Levels of the one-dimensional well sech²(x − 0.5) + sech²(x + 0.5), from integrals of the potential

On the whole line, H = −d²/dx² − g v(x), with v = sech²(x − 0.5) + sech²(x + 0.5). Write its levels as −κ², with κ₁ > κ₂ > …. Bound κ₁ for g = 0.1, 0.3, 0.83, 1.5, 3 and 8, using only integrals of v and its derivatives. Relative errors are in brackets.

Bounds are rounded outwards (lower ones down, upper ones up). Percentages come from the printed numbers.

The Faddeev–Zakharov trace identities say that Σκ = I₁ + m₀, Σκ³ = I₃ − 3m₂, Σκ⁵ = I₅ + 5m₄ and Σκ⁷ = I₇ − 7m₆. The I are the Korteweg–de Vries integrals below, and mₙ = −∫₀^∞ kⁿ ln|t(k)| dk/π, where t is the transmission amplitude. Since |t| ≤ 1, the mₙ are moments of a positive measure, and dropping them gives bounds that alternate in direction.

Here v′ = −2(tanh(x − 1/2) sech²(x − 1/2) + tanh(1/2 + x) sech²(1/2 + x)) and v″ = 2(−sech²(x − 1/2) + 3 sech²(x − 1/2) tanh²(x − 1/2) − sech²(1/2 + x) + 3 sech²(1/2 + x) tanh²(1/2 + x)). Over the whole line, and enclosed in interval arithmetic,
∫v ≈ 4.000000
∫v² ≈ 4.4799215
∫v³ ≈ 5.8408703
∫v⁴ ≈ 8.060063
∫v′² ≈ 2.295388
∫vv′² ≈ 1.9849742
∫v″² ≈ 3.776395

I₁ = (1/4)∫gv ≈ 1.000000g
I₃ = (3/16)∫g²v² ≈ 0.8399853g²
I₅ = (5/32)∫(g³v³ − g²v′²/2) ≈ 0.9126360g³ − 0.1793272g²
I₇ = (35/256)∫(g⁴v⁴ − 2g³vv′² + g²v″²/5) ≈ 1.101962g⁴ − 0.5427664g³ + 0.1032608g²

For g ≤ 0.83 there is exactly one level: I₁ > 0 requires one, a wall at x = 0 removes at most one, and a validated node count finds none on either side of it. So κ₁ lies above I₁ and I₅^(1/5) (if I₅ > 0), and below I₃^(1/3) and I₇^(1/7). Cauchy–Schwarz does better: m₂² ≤ m₀m₄ raises the lower bound, and m₄² ≤ m₂m₆ lowers the upper one. Errors are measured from the middle of the node count's interval.
- g = 0.1: the four integrals are about 0.100000, 0.00839985, −0.000880636 and 0.000600038. So κ₁ is above 0.099 (41%), and below 0.204 (22%) and 0.347 (107%). Cauchy–Schwarz leaves 0.125 (25%) to 0.188 (12%), and node counting gives 0.1673 < κ₁ < 0.1674.
- g = 0.3: the four integrals are about 0.300000, 0.0755987, 0.00850172 and 0.00356467. So κ₁ is above 0.299 (26%) and 0.385 (5.2%), and below 0.423 (4.2%) and 0.447 (10%). Cauchy–Schwarz leaves 0.395 (2.7%) to 0.4116 (1.4%), and node counting gives 0.40592 < κ₁ < 0.40593.
- g = 0.83: the four integrals are about 0.830000, 0.578666, 0.398295 and 0.283762. So κ₁ is above 0.8299 (0.35%) and 0.83184 (0.11%), and below 0.83332 (0.064%) and 0.8354 (0.31%). Cauchy–Schwarz leaves 0.83229 (0.059%) to 0.832880 (0.012%), and node counting gives 0.8327841 < κ₁ < 0.8327842.

With any number of levels, κ₁³ ≤ I₃, κ₁⁷ ≤ I₇ and κ₁² ≥ I₅/I₃. If κ₁³ has to exceed I₃/2, then κ₁⁵ + (I₃ − κ₁³)^(5/3) ≥ I₅ is stronger.
- g = 1.5: the four integrals are about 1.50000, 1.88997, 2.67666 and 3.97918. So κ₁ is below 1.237 (1.6%) and 1.21811 (0.050%), and above 1.190 (2.3%) and 1.2159 (0.13%). As I₁ exceeds the best upper bound, there are at least two levels. Node counting gives 1.217496 < κ₁ < 1.217497, and numerically κ ≈ 1.217 and 0.4085, whose cubes make up 99% of I₃.
- g = 3: the four integrals are about 3.00000, 7.55987, 23.0272 and 75.5336. So κ₁ is below 1.97 (6.5%) and 1.8549 (0.31%), and above 1.74 (5.9%) and 1.84867 (0.022%). As I₁ exceeds the best upper bound, there are at least two levels. Node counting gives 1.849081 < κ₁ < 1.849082, and numerically κ ≈ 1.8491, 1.0716 and 0.14097, whose cubes make up 99.9% of I₃.
- g = 8: the four integrals are about 8.00000, 53.7591, 455.793 and 4242.35. So κ₁ is below 3.78 (17%) and 3.298 (2.3%), and above 2.91 (9.7%). As I₁ exceeds twice the best upper bound, there are at least three levels. Node counting gives 3.2240 < κ₁ < 3.2241, and numerically κ ≈ 3.22405, 2.48712, 1.64571 and 0.734869, whose cubes make up 99.99% of I₃.

Where the rounded working above lands on a short decimal, the bound is taken one unit further out, to allow for the digits not shown.